Young-diagram inequalities for the SU(3) ladder with alternating rungs

For each n ∈ ℤ, the sites aₙ, bₙ, cₙ and dₙ have three states (colours), P swaps two sites, and

H = Σₙ [2 [P(aₙ, cₙ) + P(bₙ, dₙ) + P(cₙ, aₙ₊₁) + P(dₙ, bₙ₊₁)] + P(aₙ, bₙ) + 3 P(cₙ, dₙ)].

Bound the ground-state energy per cell, e, in exact rationals.

Bounds and percentage ranges are rounded outwards (lower ends down, upper ends up), but values after ≈ are rounded to the nearest. The gap and percentages come from the printed bounds.

Averaged over n, let x = ⟨P(aₙ, cₙ) + P(bₙ, dₙ) + P(cₙ, aₙ₊₁) + P(dₙ, bₙ₊₁)⟩/4, y = ⟨P(aₙ, bₙ)⟩ and z = ⟨P(cₙ, dₙ)⟩, so that e = 8x + y + 3z. A block here is two groups of sites, with one coupling inside each and one between them. The sum P(A) of all swaps in a group equals Σ(column − row) over the boxes of its Young diagram, which has at most three rows and is written by row lengths. The swaps across are P(A; B) = P(A ∪ B) − P(A) − P(B), and α⊗β → γ gives the diagrams of A, B and A ∪ B. A block's lowest level, averaged over its images under the lattice's symmetries, is a linear inequality on the means, and a linear program combines these.

Single bonds give x ≥ −1, y ≥ −1 and z ≥ −1, so e ≥ −8 − 1 − 3 = −12. Such blocks of three gain nothing in x, y and z alone.

Blocks of four sites:
- P(a₁, d₁; b₁, c₁) is least for [11]⊗[2] → [211], at −2 + 1 − 1 = −2, tied with [2]⊗[11] → [211] and [2]⊗[2] → [22], so 2x + y + z ≥ −2 (the last optimum had −4).
- P(a₁, d₁, a₂; c₁) is least for [21]⊗[1] → [211], at −2 − 0 = −2, so 2x + z ≥ −2 (was −3).
Then e = 2x + (2x + y + z) + 2(2x + z) ≥ −2 − 2 − 4 = −8. An optimal point is x = −1, y = 0, z = 0. Such blocks of five or six gain nothing in x, y and z alone.

Bring in the uncoupled p = ⟨P(cₙ, cₙ₊₁) + P(dₙ, dₙ₊₁)⟩/2, which must cancel in the end:
- P(a₁, d₁, a₂, c₂; c₁) is least for [22]⊗[1] → [221], at −2 − 0 = −2, tied with [31]⊗[1] → [311], so 2x + z + p ≥ −2.
- 2P(c₁, c₂; a₂) − P(c₁, c₂) is least for [11]⊗[1] → [111], at 2(−3 + 1) − (−1) = −3, tied with [2]⊗[1] → [21], so 4x − p ≥ −3.
Then e = (2x + y + z) + (3/2)(2x + z) + (1/2)(2x + z + p) + (1/2)(4x − p) ≥ −2 − 3 − 1 − 3/2 = −15/2 = −7.5. An optimal point is x = −3/4, y = 0, z = −1/2, p = 0.

Bring in the uncoupled q = ⟨P(aₙ, dₙ) + P(bₙ, cₙ) + P(cₙ, bₙ₊₁) + P(dₙ, aₙ₊₁)⟩/4, r = ⟨P(aₙ, bₙ₊₁) + P(bₙ, aₙ₊₁)⟩/2 and t = ⟨P(aₙ, aₙ₊₁) + P(bₙ, bₙ₊₁)⟩/2, which must cancel in the end:
- 4P(a₁, b₁, a₂, b₂; c₁, d₁) + P(a₁, b₁, a₂, b₂) + 7P(c₁, d₁) is least for [211]⊗[11] → [222], at 4(−3 + 2 + 1) + (−2) + 7×(−1) = −9, tied with [22]⊗[2] → [222], [31]⊗[11] → [321] and [4]⊗[11] → [411], so 16x + 2y + 7z + 16q + 2r + 2t ≥ −9.
- P(a₁, c₁, b₂, c₂; a₂) is least for [22]⊗[1] → [221], at −2 − 0 = −2, tied with [31]⊗[1] → [311], so 2x + y + t ≥ −2.
- 3P(a₁, d₁, a₂; c₁) − P(a₁, d₁, a₂) is least for [21]⊗[1] → [211], at 3(−2 − 0) − 0 = −6, tied with [3]⊗[1] → [31], so 6x + 3z − 2q − t ≥ −6.
- P(a₁, c₂; c₁, a₂) is least for [11]⊗[2] → [211], at −2 + 1 − 1 = −2, tied with [2]⊗[11] → [211] and [2]⊗[2] → [22], so 2x + p + t ≥ −2.
- −2P(c₁, a₂; b₁) + P(c₁, a₂) is least for [11]⊗[1] → [21], at −2(0 + 1) + (−1) = −3, tied with [2]⊗[1] → [3], so x − 2q − 2r ≥ −3.
Then e = (45/71)(2x + y + z) + (6/71)(16x + 2y + 7z + 16q + 2r + 2t) + (14/71)(2x + y + t) + (42/71)(6x + 3z − 2q − t) + (16/71)(4x − p) + (16/71)(2x + p + t) + (6/71)(x − 2q − 2r) ≥ −90/71 − 54/71 − 28/71 − 252/71 − 48/71 − 32/71 − 18/71 = −522/71 ≈ −7.3521. An optimal point is x = −55/71, y = −7/71, z = −25/71, p = −7/71, q = 23/71, r = 56/71, t = −25/71.

All two-group blocks of up to six among seven consecutive sites (ordered a₁, b₁, c₁, d₁, a₂, …), with 10 unknowns, give e ≥ −7.2685 from 9 inequalities, a separate certificate that is not printed. The uncoupled p, q, r and t were picked with hindsight, by trying subsets of the means in this program's certificate.

From above, take products of antisymmetrized blocks. A swap is −1 inside one, and between blocks its mean is the chance of equal colours. Periods of 1, 2 and 3 cells were searched.
- Single sites, repeated every cell: give colour 1 to a₁, d₁ and colour 2 to b₁, c₁. Then x = 0, y = 0 and z = 0, so e ≤ 0.
- Pairs, repeated every three cells: antisymmetrize c₁a₂ in colours {1, 2}, d₁b₂ in colours {2, 3}, c₂d₂ in colours {1, 3}, a₃c₃ in colours {1, 2} and b₃d₃ in colours {2, 3}; give colour 1 to b₁ and colour 3 to a₁. Then x = (4×0 + 4×1/4 − 4×1)/12 = −1/4, y = (0 + 2×1/4)/3 = 1/6 and z = (2×1/4 − 1)/3 = −1/6, so e ≤ −7/3 ≈ −2.3333.
- Up to three sites, repeated every three cells: antisymmetrize a₁c₁a₂ in a singlet, b₁d₁b₂ in a singlet, c₂d₂a₃ in a singlet and b₃c₃d₃ in a singlet. Then x = (−6×1 + 6×1/3)/12 = −1/3, y = 1/3 and z = (1/3 − 2×1)/3 = −5/9, so e ≤ −4.

Numerically, weighted clusters of 9 sites certify e ≥ −6.375 (0.5 s for the best cluster tried), and a matrix-product state of bond dimension 32 certifies e ≤ −5.665 (7 s). The gap between the rational bounds −7.2685 (from all two-group blocks) and −4 is 3.27, about 34% of the best upper bound's depth below the infinite-temperature energy of 4. By the numerical bounds, the rational lower bound's own error is 27 to 50% of that gap.

The matrix-product state has x = −0.542, y = 0.235, z = −0.521, p = 0.281, q = 0.298, r = 0.379 and t = 0.052 (uncertified). Its excess over −522/71, which includes its own error, is the sum of each inequality's slack times its multiplier:

inequality | slack | multiplier | product
2x + y + z ≥ −2 | 0.630 | 45/71 | 0.399
16x + 2y + 7z + 16q + 2r + 2t ≥ −9 | 2.781 | 6/71 | 0.235
2x + y + t ≥ −2 | 1.203 | 14/71 | 0.237
6x + 3z − 2q − t ≥ −6 | 0.537 | 42/71 | 0.318
4x − p ≥ −3 | 0.551 | 16/71 | 0.124
2x + p + t ≥ −2 | 1.249 | 16/71 | 0.281
x − 2q − 2r ≥ −3 | 1.104 | 6/71 | 0.093

These products, from the rounded means, add up to 1.687.

With coupling J on the z bonds, e = 8x + y + Jz. Keep to coupled pairs. Other blocks then matter too:
- P(c₁, b₂, c₂; a₂) is least for [21]⊗[1] → [211], at −2 − 0 = −2, so 2x + y ≥ −2.

J | optimal x, y, z | e ≥
0 to 4 | −1, 0, 0 | −8
4 to 8 | −1/2, 0, −1 | −4 − J